H beside a point charge of −2 at a separation of 10: a two-sided bound from Temple's inequality, and the terms that raise the lower bound

An electron moves around two fixed point charges on the z axis: A, of charge 1, at z = −5, and B, of charge −2, at z = 5. Its distances are a from A and b from B. E is the ground-state energy. In atomic units, without the constant Coulomb energy between A and B,
  H = −∇²/2 + V, with V = 2/b − 1/a.
The task is to bound E from both sides, without a basis set. Proved bounds are rounded outwards at each step, starting from unrounded values. The window and the final percentages come from the printed energies, and a number after “at most” is rounded up.

Use the prolate spheroidal coordinates λ = (a + b)/10 and μ = (a − b)/10, and let p = λ² − μ², so that λ ≥ 1, −1 ≤ μ ≤ 1 and V = λ/(5p) + 3μ/(5p). The lowest state is unique and has no nodes, so it is a function of λ and μ. With Δ = ∇²,
  |∇λ|² = (λ² − 1)/(25p), |∇μ|² = (1 − μ²)/(25p), ∇λ·∇μ = 0, Δλ = 2λ/(25p), Δμ = −2μ/(25p).

Let E₁ be the next level among states of this form, or the start of their continuum if there is none. On these states (H − E)(H − E₁) ≥ 0, as no level lies between. For a trial state with mean ⟨H⟩ < E₁ and variance σ² = ⟨H²⟩ − ⟨H⟩², that gives
  ⟨H⟩ − σ²/(E₁ − ⟨H⟩) ≤ E ≤ ⟨H⟩ (Temple's inequality).
E₁ may be replaced by a proved lower bound that is still above ⟨H⟩, but not by a variational estimate, which is too high. So first bound E₁ from below.

Leaving out the nonnegative term 2/b can only lower each level. What is left is K = −∇²/2 − 1/a. This is hydrogen-like, with levels −1/(2n²), and among all states with this angular momentum about the axis there is one with n = 1 below those with n = 2. This proves E₁ ≥ −0.125.

So use E₁ ≥ −0.125. Now take ψ = P exp(−S). For any function g,
  H(g exp(−S)) = (Wg + ∇S·∇g − Δg/2) exp(−S), with W = V + ΔS/2 − |∇S|²/2.
The variance is the mean square of Hψ/ψ − ⟨H⟩, the deviation of the local energy. Each round shows how much of it lies in a few regions, but chooses its term by scanning a fixed list of 19 terms for P and 3 for S. A constant in a denominator is tried at two values, and the better is used. Terms are ranked by the lower bound that they give. The best term, one of the next four, the one with the lowest ⟨H⟩ and a few drawn at random are shortlisted and optimized more thoroughly, and the best of them is kept. A large variational calculation, which is no part of the proof, is done first to set the regions and the constants, to measure gains and to judge when to stop.
The tables below are only computed. Those of the shortlists use unrounded values, and leave out near-ties with the best. For each state that is kept, P is optimized again after S is rounded, and ⟨H⟩ and σ² are enclosed by quadrature with rigorous error bounds.

Start with S = 4.87λ + 5.14μ and P = 1.
Then ⟨H⟩ ≈ −0.3007113 and σ² ≤ 1.13×10⁻⁴. Temple's correction is at most 1.13×10⁻⁴/0.175 ≤ 6.46×10⁻⁴, which proves −0.301358 ≤ E ≤ −0.300711.

Round 1. Of five regions, which may overlap, those with the most variance are:
  region | probability | share of σ² | mean deviation there
  λ > 1.4 | 7% | 20% | −0.016
  μ < −0.98 | 11% | 13% | 0.004
  μ > −0.7 | 10% | 54% | 0.018
With S = αλ + βμ, some shortlisted terms for P have these values of ∇S·∇g − Δg/2:
  g = μ/λ: (μ/λ³ + αμ/λ² + β/λ + μ/λ − αμ − βμ²/λ)/(25p)
  g = 1/(0.5 + λ): (α(1 − λ²)/(0.5 + λ)² + λ/(0.5 + λ)² + (1 − λ²)/(0.5 + λ)³)/(25p)
  g = μ: (β + μ − βμ²)/(25p)
With all the parameters optimized again for each shortlisted term:
  term | its coefficient | ⟨H⟩ | σ² | lower bound
  μ³ in S | −0.12 | −0.3008108 | 4.59×10⁻⁵ | −0.301072
  μ/λ in P | −2.0 | −0.3008386 | 3.44×10⁻⁵ | −0.301034
  1/(0.5 + λ) in P | −6300 | −0.3007754 | 7.96×10⁻⁵ | −0.301228
  μ in P | −1.9 | −0.3008197 | 3.97×10⁻⁵ | −0.301046
  μ² in S | 0.30 | −0.3008172 | 4.11×10⁻⁵ | −0.301051
Keep μ/λ in P. Rounded, S = 4.26λ + 4.43μ and P = 1 − 2.06μ/λ.
Then ⟨H⟩ ≈ −0.3008403 and σ² ≤ 3.42×10⁻⁵. Temple's correction is at most 3.42×10⁻⁵/0.175 ≤ 1.96×10⁻⁴, which proves −0.301037 ≤ E ≤ −0.300840.

Round 2. Of five regions, which may overlap, those with the most variance are:
  region | probability | share of σ² | mean deviation there
  λ > 1.4 | 8% | 28% | 0.010
  μ < −0.98 | 11% | 21% | −0.0028
  μ > −0.7 | 9% | 27% | 0.0054
With S = αλ + βμ, some shortlisted terms for P have these values of ∇S·∇g − Δg/2:
  g = λμ: (−αμ + βλ + αλ²μ − βλμ²)/(25p)
  g = μ⁶: (−15μ⁴ + 6βμ⁵ + 21μ⁶ − 6βμ⁷)/(25p)
  g = 1/(2 + λ): (α(1 − λ²)/(2 + λ)² + λ/(2 + λ)² + (1 − λ²)/(2 + λ)³)/(25p)
  g = μ²: (−1 + 2βμ + 3μ² − 2βμ³)/(25p)
  g = λμ⁴: (−6λμ² − αμ⁴ + 4βλμ³ + 9λμ⁴ + αλ²μ⁴ − 4βλμ⁵)/(25p)
  g = μ²/λ: (−1/λ + μ²/λ³ + αμ²/λ² + 2βμ/λ + 3μ²/λ − αμ² − 2βμ³/λ)/(25p)
With all the parameters optimized again for each shortlisted term:
  term | its coefficient | ⟨H⟩ | σ² | lower bound
  λμ in P | −1.0 | −0.30089160 | 3.40×10⁻⁶ | −0.3009109
  μ⁶ in P | −0.043 | −0.30086115 | 2.36×10⁻⁵ | −0.3009954
  1/(2 + λ) in P | −4.9 | −0.30089247 | 2.97×10⁻⁶ | −0.3009094
  μ² in P | 1.6 | −0.30089352 | 2.87×10⁻⁶ | −0.3009098
  λμ⁴ in P | 0.044 | −0.30084204 | 3.31×10⁻⁵ | −0.301030
  μ²/λ in P | −0.47 | −0.30089248 | 2.29×10⁻⁶ | −0.3009055
  μ² in S | 0.28 | −0.30088241 | 9.09×10⁻⁶ | −0.3009341
Keep μ²/λ in P, although μ² in P gives a lower ⟨H⟩. Rounded, S = 4.58λ + 5.08μ and P = 1 − 0.947μ/λ − 0.463μ²/λ.
Then ⟨H⟩ ≈ −0.30089232 and σ² ≤ 2.33×10⁻⁶. Temple's correction is at most 2.33×10⁻⁶/0.175 ≤ 1.34×10⁻⁵, which proves −0.3009058 ≤ E ≤ −0.3008923.

Round 3. Of five regions, which may overlap, those with the most variance are:
  region | probability | share of σ² | mean deviation there
  λ > 1.4 | 8% | 42% | −0.0020
  μ < −0.98 | 11% | 11% | −0.0007
  μ > −0.7 | 9% | 47% | 0.0009
With S = αλ + βμ, some shortlisted terms for P have these values of ∇S·∇g − Δg/2:
  g = μ⁴: (−6μ² + 4βμ³ + 10μ⁴ − 4βμ⁵)/(25p)
With all the parameters optimized again for each shortlisted term:
  term | its coefficient | ⟨H⟩ | σ² | lower bound
  μ² in P | 0.14 | −0.300894041 | 1.52×10⁻⁶ | −0.30090270
  μ⁴ in P | 0.027 | −0.300893654 | 1.61×10⁻⁶ | −0.30090281
  1/(0.5 + λ) in P | −4.5 | −0.300895570 | 6.34×10⁻⁷ | −0.30089918
Keep 1/(0.5 + λ) in P. Rounded, S = 3.9λ + 5.04μ and P = 1 + 1.9μ/λ + 0.868μ²/λ − 4.426/(0.5 + λ).
Then ⟨H⟩ ≈ −0.300895524 and σ² ≤ 6.54×10⁻⁷. Temple's correction is at most 6.54×10⁻⁷/0.175 ≤ 3.74×10⁻⁶, which proves −0.30089927 ≤ E ≤ −0.30089552.

Round 4. Of five regions, which may overlap, those with the most variance are:
  region | probability | share of σ² | mean deviation there
  a < 0.5 | 8% | 20% | −0.0003
  λ > 1.4 | 8% | 42% | −0.0007
  μ < −0.98 | 11% | 24% | −0.0004
With S = αλ + βμ, some shortlisted terms for P have these values of ∇S·∇g − Δg/2:
  g = λ²μ²: (−λ² + μ² − 2αλμ² + 2βλ²μ + 2αλ³μ² − 2βλ²μ³)/(25p)
With all the parameters optimized again for each shortlisted term:
  term | its coefficient | ⟨H⟩ | σ² | lower bound
  λ²μ² in P | no gain (meaning under about 1% of what is left to gain)
  1/(2 + λ) in P | −2.9 | −0.300895580 | 5.81×10⁻⁷ | −0.30089889
  μ⁴ in S | −0.045 | −0.300896016 | 2.57×10⁻⁷ | −0.30089748
  μ² in S | no gain
  μ⁶ in P | −0.022 | −0.300895812 | 4.20×10⁻⁷ | −0.30089820
Keep μ⁴ in S. Rounded, S = 4.01λ + 5.23μ − 0.045μ⁴ and P = 1 + 2.82μ/λ + 2.05μ²/λ − 6.47/(0.5 + λ).
Then ⟨H⟩ ≈ −0.300896027 and σ² ≤ 2.58×10⁻⁷. Temple's correction is at most 2.58×10⁻⁷/0.175 ≤ 1.48×10⁻⁶, which proves −0.30089751 ≤ E ≤ −0.30089602.
The last table's best bound is within the search's tolerance of the large calculation's E, so stop here.

The window is 1.5×10⁻⁶ wide, at most 5.0×10⁻⁶ of the binding energy below the continuum at 0. The large variational calculation gives E ≈ −0.30089640 (computed), and E₁ ≤ 0, as the continuum starts there. So 74% of the window lies below E, and a better bound on E₁ could cut Temple's correction by at most 42%.